Barta's bound for the XXZ model on a 9-site fragment of the honeycomb lattice

For 9 spins 1/2, H = Σ (SᵢˣSⱼˣ + SᵢʸSⱼʸ + 0.5 SᵢᶻSⱼᶻ) over 8 bonds: 1–2, 2–4, 3–4, 4–5, 5–7, 6–7, 7–8, 8–9. Bound the lowest energy E with total Sᶻ = 1/2, and the step from E to the lowest energy with Sᶻ = 3/2.

Bounds are rounded outwards (lower ones down, upper ones up) unless marked “about”. Errors and the step's range come from the printed bounds.

Rotating the sublattice {1,4,7,9} by π about z (Marshall) makes every exchange element −1/2, so E ≥ min Hψ/ψ for any ψ > 0 on the 126 configurations with 4 spins down. If a counts antiparallel bonds, ψ = 1 has Hψ/ψ = 1 − 0.75a. As a is at most 8 and averages 8×2×4×5/(9×8) = 40/9, −5 ≤ E ≤ −2.333.

Take ψ = tᵃ with t = 1.23. Exchanging an antiparallel bond's spins adds −½t^(the change in a) to the diagonal energy. The worst configuration at each a:
a | configurations | down spins of the worst | Hψ/ψ
8 | 1 | {1,4,7,9} | −1 − ½(2t⁻¹ + 2t⁻² + 4t⁻³) ≥ −3.549
7 | 6 | {1,4,7,8} | −0.75 − ½(t + 1 + 2t⁻¹ + t⁻² + 2t⁻³) ≥ −3.546
6 | 20 | {2,4,6,8} | −0.5 − ½(2t + 2 + 2t⁻¹) ≥ −3.544
5 | 34 | {1,3,7,8} | −0.25 − ½(t² + 3t + 1) ≥ −3.352
4 | 34 | {1,5,7,8} | −½(t³ + t² + 2t) ≥ −2.917
3 | 24 | {1,5,6,7} | 0.25 − ½(2t³ + t) ≥ −2.226
2 | 5 | {1,2,8,9} | 0.5 − ½(2t³) ≥ −1.361
1 | 2 | {1,2,3,4} | 0.75 − ½(t³) ≥ −0.181
So E ≥ −3.549. Raising t worsens the row a = 6, and lowering it a = 8. Numerically, those values of a hold 33% and 10% of the true state's weight.

For comparison, a star of d bonds with Sᶻ = m has its lowest level at −Δ/4 − ½√((d+1)²/4 + (Δ² − 1)m²) if |m| ≤ (d − 1)/2, where Δ = 0.5 is the zz coupling. Its polarized states, at Δd/4, lie higher. H is the sum of the stars of 1 and 3 bonds around {1,4,7,9}, with the minima −0.125 − 2/4 and −0.125 − 4/4, so E ≥ −2×0.625 − 2×1.125 = −3.5.

The eigenvector certifies −3.07989 ≤ E ≤ −3.07988. Barta's and Rayleigh's bounds, each optimized, with parameters counted after symmetry and errors relative to that upper end:
  tᵃ (1 parameter): −3.544 (15%) and −2.879 (6.5%)
  a factor per bond and site (8 parameters): −3.210 (4.2%) and −3.022 (1.9%)
  + pairs at distance 2 (13 parameters): −3.156 (2.5%) and −3.052 (0.91%)
  + all pairs (19 parameters): −3.113 (1.1%) and −3.0787 (0.038%)
Rayleigh's best t is about 1.503, and at its unrounded value Barta's bound is about −4.3.

With 3 spins down, such functions give [−2.649, −2.5943]. So by them alone the step lies between −2.649 + 3.0787 = 0.4297 and −2.5943 + 3.113 = 0.5187. That sector's eigenvector certifies [−2.59814, −2.59813], and the two eigenvectors narrow the difference to [0.48174, 0.48176].